Ground-state bootstrap of coupled anharmonic modes

On the whole of ℝ³, with ħ = 1, H = ½(p_x² + p_y² + p_z²) + V and
  V = −0.5x² + x⁴ + y⁴ + 2z² + 0.5z⁴ + 0.25xy² − 0.5xy²z.
Bound the ground energy E₀ on both sides.

Bounds, including derived ones, are rounded outwards (lower ones down, upper ones up). Widths, growth factors and percentages come from the printed numbers, and keep two significant digits.

The ground state is invariant under y → −y. The partial derivatives of V are
  V_x = 4x³ − 0.5y²z + 0.25y² − x
  V_y = −xyz + 4y³ + 0.5xy
  V_z = −0.5xy² + 2z³ + 4z
Stationarity, ⟨[H, O]⟩ = 0, gives
  O = xp_x: ⟨p_x²⟩ = 4⟨x⁴⟩ − 0.5⟨xy²z⟩ + 0.25⟨xy²⟩ − ⟨x²⟩
  O = yp_y: ⟨p_y²⟩ = −⟨xy²z⟩ + 4⟨y⁴⟩ + 0.5⟨xy²⟩
  O = zp_z: ⟨p_z²⟩ = −0.5⟨xy²z⟩ + 2⟨z⁴⟩ + 4⟨z²⟩
  O = p_x: 4⟨x³⟩ − 0.5⟨y²z⟩ + 0.25⟨y²⟩ − ⟨x⟩ = 0
  O = p_z: −0.5⟨xy²⟩ + 2⟨z³⟩ + 4⟨z⟩ = 0
So E₀ = ⟨ε⟩, with ε = 3x⁴ − 1.5xy²z + 3y⁴ + 1.5z⁴ + 0.625xy² − x² + 4z².

Every state has ⟨O†O⟩ ≥ 0, and the ground state also has ⟨O†[H, O]⟩ ≥ 0, as O cannot lower its energy. For O = ∂_x + W, with a polynomial W, these are ⟨P⟩ ≥ 0 and ⟨N⟩ ≥ 0, where
  P = xV_x + W² − W_x, N = ½V_xx − 2WV_x + 0.5|∇W|², and likewise in the other variables.

From below:
  O = ∂_x + x − 0.1z − 0.1x² − 0.1xz + 0.3y²: P₁ = 4.01x⁴ + 0.02x³z − 0.06x²y² + 0.01x²z² − 0.56xy²z + 0.09y⁴ − 0.2x³ − 0.18x²z + 0.85xy² + 0.02xz² − 0.06y²z − 0.2xz + 0.01z² + 0.2x + 0.1z − 1
  O = ∂_y + 1.3y: P₂ = −xy²z + 4y⁴ + 0.5xy² + 1.69y² − 1.3
  O = ∂_z − 0.1x + 2.1z: P₃ = −0.5xy²z + 2z⁴ + 0.01x² − 0.42xz + 8.41z² − 2.1
  ε − 0.5P₁ − 0.5P₂ − 0.5P₃ = 0.995x⁴ − 0.01x³z + 0.03x²y² − 0.005x²z² − 0.47xy²z + 0.955y⁴ + 0.5z⁴ + 0.1x³ + 0.09x²z − 0.05xy² − 0.01xz² + 0.03y²z − 1.005x² + 0.31xz − 0.845y² − 0.21z² − 0.1x − 0.05z + 2.2
This equals 1.63 + vᵀGv, where the positive pivots of G's Gaussian elimination show that it is a sum of squares:
  v = (z², y², xz, x², z, x, 1), G = [0.5, 0, 0, −0.09, 0, 0.035, −0.14; 0, 0.955, −0.235, 0.015, 0.015, −0.025, −0.4225; 0, −0.235, 0.175, −0.005, −0.04, 0.009, 0.13; −0.09, 0.015, −0.005, 0.995, 0.036, 0.05, −0.53; 0, 0.015, −0.04, 0.036, 0.07, 0.025, −0.025; 0.035, −0.025, 0.009, 0.05, 0.025, 0.055, −0.05; −0.14, −0.4225, 0.13, −0.53, −0.025, −0.05, 0.57], pivots ≈ 0.50, 0.96, 0.12, 0.98, 0.057, 0.038, 0.014
Hence E₀ ≥ 1.63.

From above:
  O = ∂_x + 2.8x + 0.1z: N₄ = −22.4x⁴ − 0.8x³z + 2.8xy²z + 0.1y²z² − 1.4xy² − 0.05y²z + 11.6x² + 0.2xz + 3.425
  O = ∂_y + 2.6y: N₅ = 5.2xy²z − 20.8y⁴ − 2.6xy² − 0.5xz + 6y² + 0.25x + 3.38
  O = ∂_z + 0.1x + 2.4z: N₆ = 0.1x²y² + 2.4xy²z − 0.4xz³ − 9.6z⁴ − 0.8xz − 16.2z² + 4.885
  −ε − 0.17N₄ − 0.19N₅ − 0.23N₆ = 0.808x⁴ + 0.136x³z − 0.023x²y² − 0.516xy²z + 0.092xz³ + 0.952y⁴ − 0.017y²z² + 0.708z⁴ + 0.107xy² + 0.0085y²z − 0.972x² + 0.245xz − 1.14y² − 0.274z² − 0.0475x − 2.348
This equals −3.08 + vᵀGv:
  v = (z², y², xz, x², z, x, 1), G = [0.708, −0.0085, 0.046, −0.054, 0, −0.0147, −0.147; −0.0085, 0.952, −0.258, −0.0115, 0.00425, 0.0535, −0.57; 0.046, −0.258, 0.108, 0.068, 0.0147, −0.0059, 0.112; −0.054, −0.0115, 0.068, 0.808, 0.0059, 0, −0.492; 0, 0.00425, 0.0147, 0.0059, 0.02, 0.0105, 0; −0.0147, 0.0535, −0.0059, 0, 0.0105, 0.012, −0.02375; −0.147, −0.57, 0.112, −0.492, 0, −0.02375, 0.732], pivots ≈ 0.71, 0.95, 0.035, 0.67, 0.012, 0.0033, 0.030
Hence E₀ ≤ 3.08.

Give weight 1 to x, y and z and weight 2 to each momentum. Both conditions, for all O up to a total weight, and stationarity, for products of two such O, form a semidefinite program in the moments. Its least and greatest ⟨H⟩ bound E₀, and its duals are checked exactly. The width between the bounds is relative to the zero-point energy, E₀ − min V ≈ 2.33.

constraints | free moments | lower | upper | width | seconds
⟨V⟩ with position moments only | 21 | −0.0666 | none | — | 0.03
weight 2, without ⟨O†[H, O]⟩ ≥ 0 | 18 | 1.74 | none | — | 0.04
weight 2 (13 operators) | 28 | 1.74 | 3.01 | 0.55 | 0.06
weight 3 (32 operators) | 78 | 2.2536 | 2.329 | 0.032 | 0.6
weight 4 (71 operators) | 149 | 2.259784 | 2.2614 | 6.9×10⁻⁴ | 6
weight 5 (140 operators) | 297 | 2.25982020 | 2.2598236 | 1.5×10⁻⁶ | 70

Trial states give E₀ ≤ 2.2611 (Hartree product) and E₀ ≤ 2.25982033 (24 oscillator states a variable). The bootstrap's upper bound passes the first at weight 5.

With constraints left out at weight 3, each bound's distance from the opposite end of the best interval, [2.25982020, 2.25982033], grows by the factor in brackets:

restriction | lower | upper
momenta appear in no product | 2.246 (×2.2) | 2.98 (×10)
no O above weight 2 mixes variables | 2.211 (×7.8) | 2.336 (×1.1)
⟨O†O⟩ only without momenta | 0.79 (×240) | 2.99 (×11)
⟨O†O⟩ only to weight 2 | 1.74 (×84) | 3.01 (×11)
no O of weight 3 acts on x | 1.98 (×45) | 2.65 (×5.6)

The same constraints bound other means. The further columns are uncertified.

mean of | certified at weight 3 | a loose optimum at weight 2, without ⟨O†[H, O]⟩ ≥ 0 | Hartree product state
x | [−0.065, −0.002] | −0.020 | −0.031
z | [−0.0033, 0.0006] | −0.00073 | −0.00086
x² | [0.306, 0.343] | 0.50 | 0.33
y² | [0.275, 0.295] | 0.40 | 0.29
z² | [0.2172, 0.2189] | 0.24 | 0.22
x²y² | [0.085, 0.116] | 0.20 | 0.094
y²z² | [0.0599, 0.0681] | 0.095 | 0.063
xz | [0.0040, 0.0083] | 0.015 | 0 within 10⁻⁴
x⁴ | [0.280, 0.301] | 0.26 | 0.28

O = y − 0.06xy + 0.05xyz has zero mean, ⟨O[H, O]⟩ ≤ 0.5056 and ⟨O²⟩ ≥ 0.2768, so E₁ − E₀ ≤ 1.827 (diagonalization gives 1.503). A Gaussian with variances 0.31, 0.28 and 0.22, centred at (−0.03, 0, 0), gives E₀ ≤ 2.2981, above the best upper bound by 1.6% of the zero-point energy. The harmonic approximation min V + ½Σω, with min V ≈ −0.067 and ω ≈ 0.70, 1.45, 2.00, gives 2.008, which is provably too low.